Which operators carry a lower bound: 4 electrons in 5 orbitals of cyclopropenone with its O–C2 bond stretched to 1.55 Å

Cyclopropenone (C₃H₂O, SMILES O=C1C=C1, with its heavy atoms numbered from the left), with its O–C2 bond stretched from 1.19 to 1.55 Å. Bond lengths in Å: C2–C3, C2–C4 1.43; C3–C4 1.35. We keep 4 electrons in 5 localized RHF/6-31G orbitals, and freeze the other 24. Filled in the mean field: 1 = σ(O–C2), 2 = π(C2–C3–C4). Empty: 3 = π*(C3–C4), 4 = p(C2), 5 = σ*(O–C2).

Let a_p and b_p remove an up and a down electron from orbital p, and E_pq = a_p†a_q + b_p†b_q. Then H = Σ h_pq E_pq + ½ Σ (pq|rs) (E_pq E_rs − δ_qr E_ps) is defined by these rounded integrals, with h_pq = h_qp and (pq|rs) = (qp|rs) = (rs|pq). Any others are set to zero. That can drop small repulsion integrals, apart from their mean field, which we add to h. With that and the rounding, this H is only a model of the active space. Energies are in millihartree.
h11 = −2000, h22 = −1528, h33 = −1097, h44 = −1408, h55 = −1197, h15 = 123, h24 = −162
(11|11) = 668, (11|22) = 291, (11|33) = 242, (11|44) = 472, (11|55) = 632, (22|22) = 425, (22|33) = 439, (22|44) = 376, (22|55) = 267, (33|33) = 498, (33|44) = 336, (33|55) = 226, (44|44) = 503, (44|55) = 440, (55|55) = 685
(12|12) = 9, (14|14) = 40, (15|15) = 179, (23|23) = 118, (24|24) = 75, (25|25) = 5, (34|34) = 36, (45|45) = 30
(11|15) = −11, (11|24) = 100, (22|15) = −59, (22|24) = −20, (33|15) = −43, (33|24) = −66, (44|15) = −81, (44|24) = 84, (55|15) = 84, (55|24) = 84
(12|14) = 17, (12|25) = −6, (12|45) = −14, (14|25) = −12, (14|45) = −29, (15|24) = −32, (23|34) = −63, (25|45) = 11

E₀ is the lowest energy of this finite-basis H for 4 electrons with total spin 0. ⟨H⟩ is linear in the moments γ_pq = ⟨E_pq⟩ and Γ(pq|rs) = ⟨E_pq E_rs⟩ − δ_qr γ_ps, the spin-free one- and two-electron reduced density matrices (RDMs). As H is real, we can take the state to be real, with γ_pq = γ_qp and Γ(pq|rs) = Γ(rs|pq) = Γ(qp|sr). Minimizing ⟨H⟩ over all values of the moments that meet a chosen set of necessary conditions is a semidefinite program, and gives a lower bound (the variational 2-RDM method, or bootstrap).

Our operators are the excitations E_pq, the triplet excitations M_pq = √6 b_p†a_q, the singlet pairs S_pq = b_q a_p + b_p a_q, the triplet pairs T_pq = √6 a_q a_p, the hole pairs S† and T†, and c_p = √2 a_p and c†. The square roots only clear fractions. Averaging a state over all directions of its spin leaves γ and Γ unchanged, so we always do so, for trial states too. Then γ and Γ determine the averages of our operators' products. Normal ordering gives
⟨E_pq†E_rs⟩ = δ_pr γ_qs + Γ(qp|rs)
⟨M_pq†M_rs⟩ = 3δ_pr γ_qs − Γ(qp|rs) − 2Γ(qs|rp)
⟨S_pq†S_rs⟩ = Γ(pr|qs) + Γ(ps|qr)
⟨T_pq†T_rs⟩ = Γ(pr|qs) − Γ(ps|qr)
For holes, add 2δ_pq w_rs + 2δ_rs w_pq − δ_ps w_rq − δ_rq w_ps to each Γ(pq|rs), where w = δ − γ.

The N-representability conditions that we impose are:
- Sum rules, two for the number of electrons and one for the total spin: R = Σ γ_pp − 4, R_pq = Σ_r Γ(pq|rr) − 3γ_pq and V_pq = Σ_r Γ(pr|rq) are zero.
- Box bounds: 0 ≤ γ_pp ≤ 2, 0 ≤ Γ(pp|qq) ≤ 4, and any other γ is within ±1 and Γ within ±2.
- ⟨A†A⟩ ≥ 0 for each single operator A above.
- The square O†O has ⟨O†O⟩ ≥ 0 for every real combination O of the operators in a chosen basis, so that their moment matrix ⟨A†B⟩ is positive semidefinite. It has a block for each type of operator, and the constant 1 counts as type E. Complete blocks give the P (S, T), Q (S†, T†) and G (E, M) conditions.

This H is small enough to diagonalize, so we do that first. To make a trial state, we take the main kets of the exact lowest state, and optimize and round their amplitudes. This trial state, which we don't normalize, gives an upper bound. In its kets, pq creates the singlet pair a_p†b_q† + a_q†b_p†, and pp creates a_p†b_p†.
ψ = 200|11 22⟩ − 30|11 33⟩ − 23|22 55⟩ − 14|11 44⟩ − 6|22 44⟩ − 3|12 45⟩ + 3|33 55⟩ + 2|15 22⟩ + 2|15 24⟩ + 2|44 55⟩
Its energy is U ≈ −4863.390, and its correlation energy, counted from its first ket, is 46. The orbitals hold 1.97, 1.95, 0.04, 0.01 and 0.03 electrons. By the gap we mean U minus the lower bound, and by a gain or loss a rise or fall of the lower bound. We also use E₀ to judge our progress and decide when to stop.

We start with all 111 operators in the basis. The bound is then −4865.375, and the gap is 1.985. Adding the T1 and T2 conditions as well, ⟨O†O + OO†⟩ ≥ 0 for every cubic O, would leave 0.205. The question is which of our operators the bound needs, if we let the gap grow to a limit of about 20. Choices are made before rounding, and ties or very near ties are broken arbitrarily. Gains, losses and computed bounds follow from the rounded gaps, so a very small gain or loss shows as zero. Moments, matrix entries, weights and other diagnostics are each rounded from unrounded values, so they can disagree in the last digits, or show as zero when small. Numbers are computed in floating point unless they are called proved. Proved bounds are rounded outwards, and the windows between them come from the printed numbers, as do percentages. By the minimizer we mean the optimal moments, taken near their analytic centre if they aren't unique.

Leaving aside the smallest blocks:
block | operators | gap without it | gap with no other block
E | 26 | 21.21 | 48.1
M | 25 | 3.75 | 366
S | 15 | 9.53 | 606
S† | 15 | 3.01 | 838
T | 10 | 2.194 | 4348
T† | 10 | 1.985 | 4348

The dual solution is a certificate: it writes ⟨H⟩ as the bound plus nonnegative terms, such as weighted squares. A term's slack is its value in ψ, so the slacks add up to the gap and show where the bound, or ψ, falls short. In a tight certificate, an operator's square can therefore have a large weight only if the operator nearly annihilates ψ. A certificate's split into squares isn't unique, so squares that we quote in different places can come from different splits.

These are some of the certificate's main squares:
weight | operator | slack
352 | E15 + 0.17 E55 − 0.13 E24 − 0.29 + … | 0.11
145 | S33 − 0.21 S24 + 0.15 S22 + 0.06 S44 + … | 0.04
110 | E24 + 0.66 E11 + 0.6 E55 − 0.97 + … | 0.28
82 | S44 + 0.42 S24 + 0.25 S55 − 0.15 S15 + … | 0.13
72 | S55 + 0.74 S15 + 0.11 S11 + … | 0.11
72 | S11† + 0.12 S55† + 0.11 S15† + 0.07 S22† + … | 0.09
69 | E54 − 0.61 E12 − 0.39 E45 + 0.15 E21 + … | 0.55
48 | S22† + 0.15 S33† − 0.09 S24† − 0.08 S15† + … | 0.14
27 | M15 − 0.49 M24 − 0.23 M22 − 0.13 M51 + … | 0.03
Since E15 takes an electron from the nearly empty σ*(O–C2), it nearly annihilates ψ, and its square averages to only 0.029 there.
To see why S33 and S22 go together, note that S33|11 33⟩ = S22|11 22⟩. These kets have amplitudes −30 and 200 in ψ, so they cancel in S33 + 0.15 S22. Its square averages to 0.00011 in ψ, against 0.087 for S33 alone.
The sum E11 + E55 counts the electrons in σ(O–C2) and σ*(O–C2) together, and that number fluctuates much less than its parts: its variance is 0.0034 in ψ, against 0.056 for E11 alone.

Losses from leaving out sum rules instead: the R_pp → 0.000; the other R_pq → 0.000; the spin rules → 0.008; all but R → 0.688.

We first remove the whole of blocks T†, c and c†, which leaves a gap of 1.985. We then try removing each operator in turn, and drop E13, E23, E31, E32, E34, E35, E43, E44, E52, E53, M12, M13, M14, M21, M23, M25, M31, M32, M33, M34, M35, M41, M43, M45, M52, M53, M54, S13, S14, S25, S35, S12†, S13†, S14†, S15†, S23†, S25†, S34†, S35†, S45†, T12, T13, T14, T23, T25, T34, T35 and T45, which add little. That leaves a gap of 2.015. From here we remove one operator at a time. Removing an operator is like adding an infinite ε to its diagonal entry in the moment matrix. As ε grows, the bound falls at the rate Z, the operator's diagonal entry in the certificate's Gram matrix. But Z shrinks as other operators take over, at first over the range r = −Z/(dZ/dε). So Zr is a rough guide to the loss. It is usually too low, and far too low if the others can't take over fully. One extra solve gives Z and r for every operator, from the interior-point solver's Hessian on the central path at a barrier weight of gap/200. The first time, we try every removal by solving again. After that we try the four with the least Zr, five at random, and those that lost least when last tried. We take the one that loses least, and the tables show it with a random sample of the others that we tried.

With 43 operators left, the gap is 2.015. We try 43 removals, and show 8.
operator | Z | r | Zr | loss
E41 | 0.10 | 0.45 | 0.045 | 0.045
E45 | 12 | 0.017 | 0.20 | 0.326
E54 | 63 | 0.023 | 1.4 | 1.66
M44 | 67 | 0.0028 | 0.19 | 0.327
S12 | 0.14 | 0.52 | 0.073 | 0.067
S55 | 80 | 0.011 | 0.88 | 1.49
S22† | 53 | 0.017 | 0.90 | 0.539
S33† | 1.2 | 0.57 | 0.68 | 0.381
We remove E41, which moves an electron from σ(O–C2) to p(C2).
The new minimizer has Γ(14|14) = −0.084 (−0.057 in ψ; coefficient 40 in ⟨H⟩, counting every term with this moment) and Γ(14|52) = 0.0010 (−0.0003 in ψ; coefficient −24 in ⟨H⟩). For A = E14, B = E25 and C = E41,
⟨A†A⟩ = γ44 + Γ(14|41) = 0.0047
⟨A†B⟩ = Γ(14|52) = 0.0010, ⟨B†B⟩ = γ55 + Γ(25|52) = 0.0016
⟨A†C⟩ = Γ(14|14) = −0.084, ⟨B†C⟩ = Γ(14|25) = 0.028, ⟨C†C⟩ = γ11 + Γ(14|41) = 1.96
So O = A − B + 0.06C has ⟨O†O⟩ = −0.0021, against 0.0022 in ψ.

Next we remove E14, which leaves a gap of 2.063.

With 41 operators left, the gap is 2.063. We try 10 removals, and show 6.
operator | Z | r | Zr | loss
E15 | 286 | 0.013 | 3.7 | 14.38
E21 | 1.8 | 0.030 | 0.054 | 0.076
M11 | 44 | 0.0028 | 0.12 | 0.361
M22 | 28 | 0.0020 | 0.056 | 0.161
M42 | 0.15 | 2.4 | 0.36 | 0.875
T15 | 80 | 0.00042 | 0.034 | 0.284
We remove E21, which moves an electron from σ(O–C2) to π(C2–C3–C4). That makes E22 matter more: its loss rises from 0.608 to 42.2.
The new minimizer has Γ(12|45) = 0.018 (0.014 in ψ; coefficient −28 in ⟨H⟩) and Γ(45|45) = 0.0100 (0.0066 in ψ; coefficient 30 in ⟨H⟩). For A = E54, B = E12, C = E45 and D = E21,
⟨A†A⟩ = γ44 + Γ(45|54) = 0.0148
⟨A†B⟩ = Γ(12|45) = 0.0181, ⟨B†B⟩ = γ22 + Γ(12|21) = 0.0281
⟨A†C⟩ = Γ(45|45) = 0.0100, ⟨B†C⟩ = Γ(12|54) = 0.0010, ⟨C†C⟩ = γ55 + Γ(45|54) = 0.0275
⟨A†D⟩ = Γ(12|54) = 0.0010, ⟨B†D⟩ = Γ(12|12) = 0.0051, ⟨C†D⟩ = Γ(12|45) = 0.0181, ⟨D†D⟩ = γ11 + Γ(12|21) = 0.052
So O = A − 0.6B − 0.5C + 0.2D has ⟨O†O⟩ = −0.0017, against 0.0094 in ψ.

With 40 operators left, the gap is 2.139. We try 12 removals, and show 8.
operator | Z | r | Zr | loss
E22 | 6.5 | 0.020 | 0.13 | 42.2
E25 | 4.3 | 0.0034 | 0.015 | 0.219
E33 | 5.9 | 0.018 | 0.11 | 94.1
M22 | 28 | 0.0022 | 0.062 | 24.10
S22 | 4.0 | 1.5 | 6.0 | 8.18
S34 | 28 | 0.0058 | 0.16 | 0.247
S45 | 81 | 0.019 | 1.5 | 0.443
T15 | 76 | 0.00034 | 0.026 | 0.290
We remove E25, which moves an electron from σ*(O–C2) to π(C2–C3–C4).
The new minimizer has Γ(12|52) = 0.046 (0.00 in ψ; coefficient −12 in ⟨H⟩), γ22 = 1.94, γ55 = 0.029, Γ(12|21) = −1.92 and Γ(25|52) = −0.028. For O = E25 − 0.7 E12,
⟨O†O⟩ = [γ55 + Γ(25|52)] + 0.49[γ22 + Γ(12|21)] − 1.4Γ(12|52) = 0.001 + 0.010 − 0.064 = −0.053, against 0.016 in ψ.

With 39 operators left, the gap is 2.358. We try 10 removals, and show 8.
operator | Z | r | Zr | loss
E15 | 255 | 0.013 | 3.3 | 15.50
E45 | 9.3 | 0.019 | 0.18 | 0.291
M22 | 28 | 0.0022 | 0.062 | 24.08
M24 | 12 | 0.018 | 0.22 | 1.27
S23 | 145 | 0.0035 | 0.51 | 0.223
S34 | 29 | 0.0055 | 0.16 | 0.223
T15 | 71 | 0.00040 | 0.028 | 0.368
T24 | 10 | 0.0023 | 0.023 | 0.368
We remove S23, which takes a singlet pair from π(C2–C3–C4) and π*(C3–C4).
The new minimizer has Γ(24|33) = 0.0035 (0.0000 in ψ; coefficient −132 in ⟨H⟩) and Γ(34|43) = −0.005 (0.000 in ψ; coefficient 36 in ⟨H⟩). For A = S23 and B = S34,
⟨A†A⟩ = Γ(22|33) + Γ(23|32) = 0
⟨A†B⟩ = Γ(23|34) + Γ(24|33) = 0.0049, ⟨B†B⟩ = Γ(33|44) + Γ(34|43) = 0.005
So O = A − 0.6B has ⟨O†O⟩ = −0.0041, against 0 in ψ.

Next we remove S34, which leaves a gap of 2.581.

With 37 operators left, the gap is 2.581. We try 9 removals, and show 8.
operator | Z | r | Zr | loss
E12 | 22 | 0.031 | 0.68 | 1.19
E45 | 10 | 0.019 | 0.19 | 0.329
M55 | 82 | 0.023 | 1.9 | 296.5
S33 | 171 | 0.14 | 24 | 68.2
S24† | 1.0 | 0.12 | 0.12 | 1.47
S33† | 0.45 | 0.55 | 0.25 | 0.116
T15 | 67 | 0.00043 | 0.029 | 0.412
T24 | 17 | 0.0016 | 0.027 | 0.412
We remove S33†, which puts a singlet pair into π*(C3–C4).
The new minimizer has Γ(24|24) = −0.154 (−0.136 in ψ; coefficient 75 in ⟨H⟩). For A = S22†, B = S33† and C = S44†,
⟨A†A⟩ = 4 − 4γ22 + 2Γ(22|22) = 0.095
⟨A†B⟩ = 2Γ(23|23) = −0.574, ⟨B†B⟩ = 4 − 4γ33 + 2Γ(33|33) = 3.91
⟨A†C⟩ = 2Γ(24|24) = −0.308, ⟨B†C⟩ = 2Γ(34|34) = 0.05, ⟨C†C⟩ = 4 − 4γ44 + 2Γ(44|44) = 3.96
So O = A + 0.15B + 0.1C has ⟨O†O⟩ = −0.010, against 0.0063 in ψ.

With 36 operators left, the gap is 2.697. We try 9 removals, and show 7.
operator | Z | r | Zr | loss
1 | 51 | 0.0024 | 0.12 | 0.228
E45 | 9.2 | 0.019 | 0.17 | 0.298
M11 | 95 | 0.024 | 2.3 | 321
S12 | 0.29 | 1.3 | 0.38 | 0.48
S15 | 99 | 0.0073 | 0.72 | 141.6
S22† | 0.23 | 0.090 | 0.021 | 9.65
T24 | 11 | 0.0025 | 0.028 | 0.38
We remove the constant.

With 35 operators left, the gap is 2.925. We try 10 removals, and show 7.
operator | Z | r | Zr | loss
E33 | 30 | 0.058 | 1.7 | 113.2
E45 | 8.0 | 0.021 | 0.17 | 0.27
M15 | 46 | 0.024 | 1.1 | 37.0
M44 | 141 | 0.020 | 2.8 | 118.7
M51 | 0.76 | 1.4 | 1.1 | 2.74
T15 | 64 | 0.00050 | 0.032 | 0.36
T24 | 15 | 0.0020 | 0.030 | 0.36
We remove E45, which moves an electron from σ*(O–C2) to p(C2).
The new minimizer has Γ(12|45) = 0.021 (0.014 in ψ; coefficient −28 in ⟨H⟩) and Γ(45|45) = 0.014 (0.007 in ψ; coefficient 30 in ⟨H⟩). For A = E54, B = E12 and C = E45,
⟨A†A⟩ = γ44 + Γ(45|54) = 0.0141
⟨A†B⟩ = Γ(12|45) = 0.0207, ⟨B†B⟩ = γ22 + Γ(12|21) = 0.031
⟨A†C⟩ = Γ(45|45) = 0.014, ⟨B†C⟩ = Γ(12|54) = 0.000, ⟨C†C⟩ = γ55 + Γ(45|54) = 0.026
So O = A − 0.6B − 0.4C has ⟨O†O⟩ = −0.0066, against 0.0085 in ψ.

With 34 operators left, the gap is 3.20. We try 13 removals, and show 8.
operator | Z | r | Zr | loss
E11 | 35 | 0.20 | 7.0 | 21.05
E55 | 24 | 0.12 | 2.9 | 8.64
S12 | 0.34 | 1.3 | 0.44 | 0.62
S22† | 0.26 | 0.082 | 0.021 | 9.56
S24† | 0.94 | 0.11 | 0.10 | 1.89
S44† | 0.23 | 3.1 | 0.71 | 1.16
T15 | 62 | 0.00051 | 0.032 | 8.00
T24 | 14 | 0.0021 | 0.029 | 8.00
We remove S12, which takes a singlet pair from σ(O–C2) and π(C2–C3–C4).
The new minimizer has Γ(14|25) = 0.049 (0.01 in ψ; coefficient −24 in ⟨H⟩), Γ(15|24) = 0.094 (0.068 in ψ; coefficient −64 in ⟨H⟩), Γ(11|22) = 3.84, Γ(12|21) = −1.91, Γ(44|55) = 0.001 and Γ(45|54) = 0.001. For O = S45 − 0.1 S12,
⟨O†O⟩ = [Γ(44|55) + Γ(45|54)] + 0.01[Γ(11|22) + Γ(12|21)] − 0.2[Γ(14|25) + Γ(15|24)] = 0.0020 + 0.0193 − 0.0286 = −0.0073, against 0.0070 in ψ.

Next we remove S45, which leaves a gap of 3.82.

With 32 operators left, the gap is 3.82. We try 11 removals, and show 6.
operator | Z | r | Zr | loss
E12 | 33 | 0.051 | 1.7 | 1.30
E15 | 226 | 0.018 | 4.1 | 19.57
M42 | 0.38 | 3.9 | 1.5 | 3.96
M44 | 125 | 0.016 | 2.0 | 118.0
S15 | 163 | 0.011 | 1.8 | 245.1
T15 | 59 | 0.00064 | 0.038 | 7.99
We remove E12, which moves an electron from π(C2–C3–C4) to σ(O–C2). That makes M24 matter more: its loss rises from 56.2 to 93.0.
The new minimizer has Γ(12|45) = 0.044 (0.014 in ψ; coefficient −28 in ⟨H⟩), γ22 = 1.942, γ44 = 0.018, Γ(12|21) = −1.913 and Γ(45|54) = −0.007. For O = E54 − 0.8 E12,
⟨O†O⟩ = [γ44 + Γ(45|54)] + 0.64[γ22 + Γ(12|21)] − 1.6Γ(12|45) = 0.011 + 0.019 − 0.070 = −0.040, against 0.011 in ψ.

Next we remove E54, which leaves a gap of 5.12.

With 30 operators left, the gap is 5.12. We try 9 removals, and show 8.
operator | Z | r | Zr | loss
E55 | 24 | 0.051 | 1.2 | 8.27
S15 | 188 | 0.0093 | 1.7 | 245.2
S22† | 0.37 | 0.087 | 0.032 | 9.02
S24† | 1.2 | 0.091 | 0.11 | 0.85
S44† | 0.32 | 1.9 | 0.61 | 0.95
S55† | 1.0 | 1.3 | 1.3 | 1.32
T15 | 56 | 0.00089 | 0.050 | 8.00
T24 | 34 | 0.0015 | 0.051 | 8.00
We remove S24†, which puts a singlet pair into π(C2–C3–C4) and p(C2).
The new minimizer has Γ(12|14) = −0.070 (0.00 in ψ; coefficient 34 in ⟨H⟩), γ11 = 1.968, γ22 = 1.94, γ44 = 0.02, Γ(11|11) = 1.966, Γ(22|44) = 0.00 and Γ(24|42) = 0.00. For O = S11† + S24†,
⟨O†O⟩ = [4 − 4γ11 + 2Γ(11|11)] + [2 − γ22 − γ44 + Γ(22|44) + Γ(24|42)] + 4Γ(12|14) = 0.060 + 0.040 − 0.280 = −0.180, against 0.10 in ψ.

With 29 operators left, the gap is 5.97. We try 13 removals, and show 6.
operator | Z | r | Zr | loss
M44 | 88 | 0.0035 | 0.31 | 116.4
M51 | 1.2 | 1.8 | 2.2 | 7.13
S11 | 1.8 | 2.4 | 4.3 | 70.9
S22† | 0.44 | 0.085 | 0.037 | 8.66
S44† | 0.17 | 2.4 | 0.41 | 0.51
T24 | 28 | 0.0021 | 0.059 | 7.99
We remove S44†, which puts a singlet pair into p(C2).
The new minimizer has Γ(11|11) = 1.960 (1.968 in ψ) and Γ(14|14) = −0.12 (−0.06 in ψ; coefficient 40 in ⟨H⟩). For A = S11†, B = S55† and C = S44†,
⟨A†A⟩ = 4 − 4γ11 + 2Γ(11|11) = 0.053
⟨A†B⟩ = 2Γ(15|15) = −0.453, ⟨B†B⟩ = 4 − 4γ55 + 2Γ(55|55) = 3.93
⟨A†C⟩ = 2Γ(14|14) = −0.24, ⟨B†C⟩ = 2Γ(45|45) = 0.04, ⟨C†C⟩ = 4 − 4γ44 + 2Γ(44|44) = 3.95
So O = A + 0.1B + 0.06C has ⟨O†O⟩ = −0.012, against 0.0050 in ψ.

With 28 operators left, the gap is 6.48. We try 11 removals, and show 6.
operator | Z | r | Zr | loss
E42 | 1.9 | 2.4 | 4.6 | 8.39
E51 | 4.4 | 1.0 | 4.4 | 9.06
M51 | 1.5 | 2.1 | 3.2 | 6.98
S33 | 187 | 2.2 | 411 | 544
S44 | 91 | 0.23 | 21 | 327
S55† | 0.38 | 0.71 | 0.27 | 0.33
We remove S55†, which puts a singlet pair into σ*(O–C2).
The new minimizer has Γ(12|12) = −0.034 (0.00 in ψ; coefficient 9 in ⟨H⟩), Γ(11|11) = 1.956 (1.968 in ψ), γ11 = 1.967, γ22 = 1.934, γ55 = 0.03, Γ(15|15) = −0.23, Γ(22|22) = 1.921, Γ(25|25) = −0.06 and Γ(55|55) = 0.03. For O = S11† + 0.5 S22† + 0.1 S55†,
⟨O†O⟩ = [4 − 4γ11 + 2Γ(11|11)] + 0.25[4 − 4γ22 + 2Γ(22|22)] + 0.01[4 − 4γ55 + 2Γ(55|55)] + 2Γ(12|12) + 0.4Γ(15|15) + 0.2Γ(25|25) = 0.044 + 0.027 + 0.039 − 0.068 − 0.092 − 0.012 = −0.062, against 0.039 in ψ.

With 27 operators left, the gap is 6.81. We try 11 removals, and show 8.
operator | Z | r | Zr | loss
E15 | 288 | 0.027 | 7.8 | 89.5
E55 | 45 | 0.15 | 6.8 | 17.14
M22 | 81 | 0.011 | 0.89 | 39.6
M42 | 0.58 | 8.0 | 4.6 | 8.06
M44 | 60 | 0.0042 | 0.25 | 116.3
M51 | 1.7 | 2.7 | 4.6 | 7.52
S22† | 0.94 | 0.19 | 0.18 | 7.83
T24 | 29 | 0.0023 | 0.067 | 8.00
We remove M51, which moves an electron from σ(O–C2) to σ*(O–C2) and flips its spin.
The new minimizer has Γ(14|25) = 0.34 (0.01 in ψ; coefficient −24 in ⟨H⟩). For A = M15, B = M24, C = M51 and D = M42,
⟨A†A⟩ = 3γ55 − 2Γ(11|55) − Γ(15|51) = 0.11
⟨A†B⟩ = −2Γ(12|45) − Γ(15|42) = −0.07, ⟨B†B⟩ = 3γ44 − 2Γ(22|44) − Γ(24|42) = 0.07
⟨A†C⟩ = −3Γ(15|15) = 0.83, ⟨B†C⟩ = −2Γ(14|25) − Γ(15|24) = −0.78, ⟨C†C⟩ = 3γ11 − 2Γ(11|55) − Γ(15|51) = 5.87
⟨A†D⟩ = −2Γ(14|25) − Γ(15|24) = −0.78, ⟨B†D⟩ = −3Γ(24|24) = 0.56, ⟨C†D⟩ = −2Γ(12|45) − Γ(15|42) = −0.07, ⟨D†D⟩ = 3γ22 − 2Γ(22|44) − Γ(24|42) = 5.79
So O = A − 0.9B − 0.3C + 0.2D has ⟨O†O⟩ = −0.37, against 0.26 in ψ.

Every removal that we try now would take the gap past our limit, so we stop. A check of all the removals shows that the cheapest, of S11†, would raise it to 22.07. We end with these 26 operators, for which the bound is −4877.72 and the gap is 14.33:
Block E: E11, E15, E22, E24, E33, E42, E51, E55
Block M: M11, M15, M22, M24, M42, M44, M55
Block S: S11, S15, S22, S24, S33, S44, S55
Block S†: S11†, S22†
Block T: T15, T24

Losses don't add. Two operators that can stand in for each other lose more together than the sum, and two that need each other lose less. We try a random 40 of the 166 pairs that share an orbital or a block. These are the three that lose most relative to the sum, the two that lose least, and three more at random:
A | B | without A | without B | without both
E11 | E22 | 36.4 | 69.1 | 70.3
E15 | E51 | 91.4 | 12.55 | 298
E15 | S11 | 91.4 | 154.1 | 565
E22 | M42 | 69.1 | 43.6 | 110.9
E24 | M24 | 120.6 | 113.9 | 255.2
E33 | E55 | 119.3 | 19.1 | 556
S11 | S22 | 154.1 | 259.2 | 408
S11† | S22† | 7.74 | 7.74 | 7.74

For comparison, a greedy search upwards from an empty basis picks these, with the gap after each: M23 and M43 → 3681; M34 → 3381; M32 → 3001; S15 and S55 → 2497; S11 → 2018; S44 → 1778; S24 → 1567; S22 → 1020; S12, S14, S25 and S45 → 436; T12, T14, T25 and T45 → 184.5; M12 and M14 → 70.3; S33 → 61.0; M25 → 53.0; M21 → 39.0; S11† and S15† → 32.1; M52 → 30.7.

For a proof in whole numbers, we take the conditions that we chose, and leave out operators or split blocks wherever that loses little. We then search for whole numbers near their sum-of-squares certificate for 4⟨H⟩, by lattice reduction and simulated annealing, having found nothing good enough for 2⟨H⟩. Each Gram matrix Z below is given by its lower triangle. It is positive semidefinite, since in Gaussian elimination no pivot is negative, and a zero pivot has only zeros beside it, and so Σ Z_AB ⟨A†B⟩ ≥ 0.

E15: 1337
E33: 70 338
E11: −25 −307 284
E22: 25 307 −284 284
E24: −88 −236 216 −216 228
E55: 0 −260 241 −241 170 209
E51: 180 24 −17 17 −24 −11 25
E42: −80 −28 24 −24 26 18 −12 7
Pivots: 1337, 334, 4.0, 0, 60, 1.7, 0.02, 0.05

M55: 771
M22: 542 666
M44: 435 600 666
M11: 562 538 425 504
M15: −191 12 58 −90 185
M24: −131 −151 −43 −163 28 112
M42: −17 15 7 3 24 −10 5
Pivots: 771, 285, 117, 9.2, 21, 0.46, 0.05

S33: 779
S55: 0 583
S44: 36 30 444
S24: −126 22 240 410
S15: 0 20 −58 −52 257
S22: 118 5 47 2 −12 22
S11: 0 89 40 34 −3 4 17
Pivots: 779, 583, 441, 253, 247, 0.01, 0.09

S11†: 24
S22†: 5 3
Pivots: 24, 2.0

T15: 186
T24: −4 160
Pivots: 186, 160

Sum rules: −4852 R + 1624 R11 − 532 R15 + 1184 R22 − 42 R33 + 1114 R44 + 1450 R55 + 858 V11 + 1330 V22 − 504 V24 − 858 V33 + 1002 V44 + 858 V55
Subtract the averages of all these from 4⟨H⟩. For example, these coefficients of 4⟨H⟩ split as follows:
γ15: 984 = −72 (E) − 540 (M) + 1596 (sum rules)
Γ(12|21): 36 = −2152 (M) + 2188 (sum rules)
Γ(14|14): 160 = 160 (S)
Γ(15|15): 716 = 360 (E) + 356 (S)
Γ(15|22): −472 = 84 (E) − 24 (M) − 532 (sum rules)
Γ(15|24): −256 = −208 (E) − 48 (M)
Γ(15|42): −256 = −200 (E) − 56 (M)
Γ(23|23): 472 = 472 (S)
Γ(24|24): 300 = 52 (E) + 60 (M) + 188 (S)
The remainder is −19516 − γ11 + 23Γ(11|55) + 70Γ(22|44) + 272Γ(33|44) + 16Γ(33|55) + 66Γ(44|55), which by the box bounds is at least −19518.
So E₀ ≥ −19518/4. The computed bound was −4877.72, so this shorter proof gives up 1.78.

With the trial state, we have proved −4879.50 ≤ E₀ ≤ −4863.39, a window of 16.11, or 35% of ψ's correlation energy. Our earlier diagonalization gave E₀ ≈ −4863.59, so the lower bound is off by 15.91 and the upper by 0.20.